Barta's bound for the XXZ model on a 10-site fragment of the body-centred cubic lattice

For 10 spins 1/2, H = Σ (SᵢˣSⱼˣ + SᵢʸSⱼʸ + 0.5 SᵢᶻSⱼᶻ) over 16 bonds: 1–3, 1–4, 2–3, 2–4, 3–5, 3–6, 3–7, 3–8, 4–7, 4–8, 5–9, 6–9, 7–9, 7–10, 8–9, 8–10. Bound the lowest energy E with total Sᶻ = 0, and the step from E to the lowest energy with Sᶻ = 1.

Bounds are rounded outwards (lower ones down, upper ones up) unless marked “about”, and the stars' minima are rounded down. Errors and the step's range come from the printed bounds.

Rotating the sublattice {3,4,9,10} by π about z (Marshall) makes every exchange element −1/2, so E ≥ min Hψ/ψ for any ψ > 0 on the 252 configurations with 5 spins down. If a counts antiparallel bonds, ψ = 1 has Hψ/ψ = 2 − 0.75a. As a is at most 14 and averages 16×2×5×5/(10×9) = 80/9, −8.5 ≤ E ≤ −4.666.

Take ψ = tᵃ with t = 1.16. Exchanging an antiparallel bond's spins adds −½t^(the change in a) to the diagonal energy. The worst configuration at each a:
a | configurations | down spins of the worst | Hψ/ψ
14 | 8 | {1,2,5,7,8} | −1.5 − ½(t⁻² + 9t⁻⁴ + 4t⁻⁶) ≥ −5.178
12 | 8 | {4…8} | −1 − ½(2t² + 6t⁻² + 4t⁻⁴) ≥ −5.680
10 | 90 | {3,4,5,7,8} | −0.5 − ½(t² + 9) ≥ −5.673
8 | 128 | {1,4,5,7,9} | −½(8t²) ≥ −5.383
6 | 18 | {1,2,3,5,6} | 0.5 − ½(2t⁶ + 4t²) ≥ −4.628
So E ≥ −5.680. Raising t worsens the row a = 10, and lowering it a = 12. Numerically, those values of a hold 47% and 8.4% of the true state's weight.

For comparison, a star of d bonds with Sᶻ = m has its lowest level at −Δ/4 − ½√((d+1)²/4 + (Δ² − 1)m²) if |m| ≤ (d − 1)/2, where Δ = 0.5 is the zz coupling. Its polarized states, at Δd/4, lie higher. H is the sum of the stars of 2, 4 and 6 bonds around {3,4,9,10}, with the minima −0.125 − ½√(1.5² − 0.75×0.5²), −0.125 − ½√(2.5² − 0.75×0.5²) and −0.125 − ½√(3.5² − 0.75×0.5²), so E ≥ −0.844 − 2×1.357 − 1.862 = −5.42.

The eigenvector certifies −5.09934 ≤ E ≤ −5.09933. Barta's and Rayleigh's bounds, each optimized, with parameters counted after symmetry and errors relative to that upper end:
  tᵃ (1 parameter): −5.675 (11%) and −5.035 (1.3%)
  a factor per bond (5 parameters): −5.365 (5.2%) and −5.082 (0.34%)
  + pairs at distance 2 (10 parameters): −5.188 (1.7%) and −5.0964 (0.057%)
  + all pairs (10 parameters): −5.188 (1.7%) and −5.0964 (0.057%)
Rayleigh's best t is about 1.180, and at its unrounded value Barta's bound is about −5.70.

With 4 spins down, such functions give [−5.075, −4.9127]. So by them alone the step lies between −5.075 + 5.0964 = 0.0214 and −4.9127 + 5.188 = 0.2753. That sector's eigenvector certifies [−4.92085, −4.92084], and the two eigenvectors narrow the difference to [0.17848, 0.1785].